Free energy of the Blume–Capel model on the square lattice with two types of bond

The infinite square lattice has sites A, B, C and D in each cell (x,y). With a bare letter meaning cell 0, the bonds of type 1 are the translates of A–B, A–B(−1,0), A–C and A–C(0,−1); those of type 2 are the translates of B–D, B–D(0,−1), C–D and C–D(−1,0). Each site has a spin σ = +1, 0 or −1. The Boltzmann weight has a factor (1/2)^(σᵢσⱼ) for each bond of type 1, 3^(σᵢσⱼ) for each bond of type 2 and (1/8)^(σᵢ²) for each site. Z sums these weights on a box of N sites with free boundaries. Bound p = lim (ln Z)/N, which is −βf per site.

Bounds are rounded outwards (lower ones down, upper ones up). Gaps and percentages come from the printed numbers.

Give the states +, 0, − independent probabilities (1/10, 4/5, 1/10) on every site. By Gibbs–Bogoliubov, p is at least any state's entropy plus its mean log weight, here 0.6390 + (1/5) ln(1/8), so p ≥ 0.2231.

Order the sites by y, then x, then letter, and write the weight as a product of one factor W per site, which depends on that site and on a few earlier ones, its shield. Summing over the last site turns its W into a number R(shield), and so on backwards, so each site multiplies Z by between min R and max R. Moving a positive factor from some sites in one W to their translates in another leaves p unchanged, and can make R more even. Each site is numbered 0, and its shield 1, 2, … is the first k of its list.
A: B(−1,0), C(0,−1), D(−1,0), D(0,−1), C(1,−1), D(1,−1), C(2,−1)
B: A, D(0,−1), C(1,−1), D(−1,0), D(1,−1), C(2,−1), D(2,−1)
C: A, D(−1,0), B, C(1,−1), D(1,−1), C(−1,0), D(−2,0)
D: C, B, C(1,−1), D(1,−1), D(−1,0), C(2,−1), D(2,−1)
Shield states are listed up to reversing all spins.

With nothing moved, only the sites that interact with site 0 matter.
A: W = (1/2)^(σ₀σ₁ + σ₀σ₂) · (1/8)^(σ₀²), so R(++) = 1/32 + 1 + 1/2 = 49/32, R(+0) = R(0+) = 1/16 + 1 + 1/4 = 21/16, R(+−) = R(00) = 2×1/8 + 1 = 5/4.
B: W = (1/2)^(σ₀σ₁) · 3^(σ₀σ₂) · (1/8)^(σ₀²), so R(++) = 3/16 + 1 + 1/12 = 61/48, R(+0) = 1/16 + 1 + 1/4 = 21/16, R(+−) = 1/48 + 1 + 3/4 = 85/48, R(0+) = 3/8 + 1 + 1/24 = 17/12, R(00) = 2×1/8 + 1 = 5/4.
C: W = (1/2)^(σ₀σ₁) · 3^(σ₀σ₂) · (1/8)^(σ₀²), so R(++) = 3/16 + 1 + 1/12 = 61/48, R(+0) = 1/16 + 1 + 1/4 = 21/16, R(+−) = 1/48 + 1 + 3/4 = 85/48, R(0+) = 3/8 + 1 + 1/24 = 17/12, R(00) = 2×1/8 + 1 = 5/4.
D: W = 3^(σ₀σ₁ + σ₀σ₂) · (1/8)^(σ₀²), so R(++) = 9/8 + 1 + 1/72 = 77/36, R(+0) = R(0+) = 3/8 + 1 + 1/24 = 17/12, R(+−) = R(00) = 2×1/8 + 1 = 5/4.
Hence 5/4 × 5/4 × 5/4 × 5/4 ≤ e^(4p) ≤ 49/32 × 85/48 × 85/48 × 77/36, and 0.223 ≤ p ≤ 0.583.

At k = 3, move factors from 2 of C to 0 of D; 2 of D to 0 of B; 1 of D to 0 of C; 1,2 of A to 0,3 of B; 1,2 of C to 0,3 of A; 1,3 of C to 1,0 of B and 1,2 of D to 0,3 of C.
A: W = (1/2)^(σ₀σ₁ + σ₀σ₂) · (1/8)^(σ₀²) · (7/8)^(σ₁σ₂) · (4/5)^(σ₀σ₃), so R(+++) = 0.022 + 0.875 + 0.547 = 1.444, R(++0) = 1.340, R(++−) = 1.259, R(+0+) = R(0++) = 1.363, R(+00) = R(0+0) = 1.313, R(+0−) = R(0+−) = 1.278, R(+−+) = R(+−−) = 1.436, R(+−0) = 1.429, R(00+) = 1.256, R(000) = 2×0.125 + 1 = 1.250.
B: W = (1/2)^(σ₀σ₁) · 3^(σ₀σ₂) · (1/8)^(σ₀²) · (7/6)^(σ₀²) · (8/7)^(σ₀σ₃) · (36/37)^(σ₀σ₁), so R(+++) = 1.331, R(++0) = 1.313, R(++−) = 1.300, R(+0+) = 1.343, R(+00) = 1.371, R(+0−) = 1.405, R(+−+) = 1.814, R(+−0) = 1.923, R(+−−) = 0.02069 + 1 + 1.02778 ≈ 2.048, R(0++) = 1.543, R(0+0) = 1.486, R(0+−) = 1.438, R(00+) = 1.294, R(000) = 2×0.146 + 1 = 1.292.
C: W = (1/2)^(σ₀σ₁) · 3^(σ₀σ₂) · (1/8)^(σ₀²) · (11/12)^(σ₂²) · (7/6)^(σ₀²) · (5/4)^(σ₁σ₂) · (37/36)^(σ₁σ₃) · (4/3)^(σ₀σ₃), so R(+++) = 0.343 + 1.178 + 0.086 = 1.607, R(++0) = 1.508, R(++−) = 1.442, R(+0+) = 1.353, R(+00) = 1.365, R(+0−) = 1.405, R(+−+) = 0.024 + 0.754 + 0.495 = 1.273, R(+−0) = 1.393, R(+−−) = 1.559, R(0++) = 1.485, R(0+0) = 1.362, R(0+−) = 1.277, R(00+) = 1.304, R(000) = 1.292.
D: W = 3^(σ₀σ₁ + σ₀σ₂) · (1/8)^(σ₀²) · (12/11)^(σ₀²) · (6/7)^(σ₁² + σ₂²) · (3/4)^(σ₁σ₂), so R(+++) = R(++0) = R(++−) = 729/1078 + 27/49 + 9/1078 = 666/539, R(00+) = R(000) = 2×3/22 + 1 = 14/11, and otherwise R = 96/77.
Hence, rounding outwards, 1.250 × 1.291 × 1.272 × 666/539 ≤ e^(4p) ≤ 1.444 × 2.049 × 1.608 × 14/11, and 0.232 ≤ p ≤ 0.451.

At k = 4, move factors from 2 of B to 0 of D; 2 of C to 0 of D; 2 of D to 0 of B; 1 of D to 0 of C; 1,2 of B to 0,4 of A; 1,2 of C to 0,3 of A; 2,3 of C to 4,0 of B and 1,2 of D to 0,3 of C.
A: W = (1/2)^(σ₀σ₁ + σ₀σ₂) · (1/8)^(σ₀²) · (9/11)^(σ₀σ₄) · (5/6)^(σ₀σ₃). The 41 sums run from R(+−00) = 2×0.125 + 1 = 1.250 to R(++++) = 0.0213 + 1 + 0.7333 ≈ 1.755.
B: W = (1/2)^(σ₀σ₁) · 3^(σ₀σ₂) · (1/8)^(σ₀²) · (8/9)^(σ₂²) · (7/6)^(σ₀²) · (11/9)^(σ₁σ₂) · (13/12)^(σ₀σ₄). The 41 sums run from R(00+0) = 2×0.146 + 1 = 1.292 to R(++++) = 0.2575 + 1.0864 + 0.0975 ≈ 1.441.
C: W = (1/2)^(σ₀σ₁) · 3^(σ₀σ₂) · (1/8)^(σ₀²) · (7/8)^(σ₂²) · (7/6)^(σ₀²) · (6/5)^(σ₁σ₂) · (12/13)^(σ₂σ₃) · (11/8)^(σ₀σ₃). The 41 sums run from R(000+) = 2×0.146 + 1 = 1.292 to R(+−−+) = 0.012 + 0.673 + 0.810 = 1.495.
D: W = 3^(σ₀σ₁ + σ₀σ₂) · (1/8)^(σ₀²) · (9/8)^(σ₀²) · (8/7)^(σ₀²) · (6/7)^(σ₁² + σ₂²) · (8/11)^(σ₁σ₂). The 41 sums run from R(+0++) = 0.413 + 0.857 + 0.046 = 1.316 to R(+−++) = 2×0.1624 + 1.0102 = 1.335.
Hence, rounding outwards, 1.250 × 1.291 × 1.291 × 1.316 ≤ e^(4p) ≤ 1.755 × 1.442 × 1.495 × 1.335, and 0.252 ≤ p ≤ 0.405.

Next, arbitrary moved factors are optimized for each side separately, the lower one by a local search. The upper bound is then the Markov entropy decomposition, which replaces the entropy per site by that of a site given its shield. Gaps are relative to Δ = p + 0.2877, the gain over uniformly random states, which is 0.562 at the midpoint of the best bounds.
k | shield states | p ≥ | p ≤ | gap/Δ | time
2 | 20 | 0.227 | 0.339 | 20% | 0.2 s
3 | 56 | 0.253 | 0.296 | 7.7% | 0.3 s
4 | 164 | 0.268 | 0.280 | 2.1% | 0.4 s
5 | 488 | 0.2723 | 0.2756 | 0.59% | 1 s
6 | 1,460 | 0.2730 | 0.2749 | 0.34% | 5 s
7 | 4,376 | 0.27347 | 0.27440 | 0.17% | 21 s

The Bethe approximation, 0.2704, lies 0.55% of Δ below the best lower bound. At k = 5, the upper bound is 0.583 with nothing moved, 0.3384 with one-site factors, 0.2759 with pairs, 0.2757 with triples and 0.2756 with four-site factors, as with all factors.

The local distribution that attains the k = 7 upper bound has, uncertified, ⟨σᵢσⱼ⟩ = −0.065 on type 1, ⟨σᵢσⱼ⟩ = 0.108 on type 2 and ⟨σᵢ²⟩ = 0.299, against 0, 0 and 0.200 in the product state. With the weight (1/8)^(σᵢ²) changed to w^(σᵢ²), w = 5/44 gives p ≤ 0.24747 and w = 11/80 gives p ≤ 0.30454. As p is convex in ln w, with slope ⟨σᵢ²⟩, chords to p ≥ 0.27347 prove 0.272 ≤ ⟨σᵢ²⟩ ≤ 0.326, averaged over sites.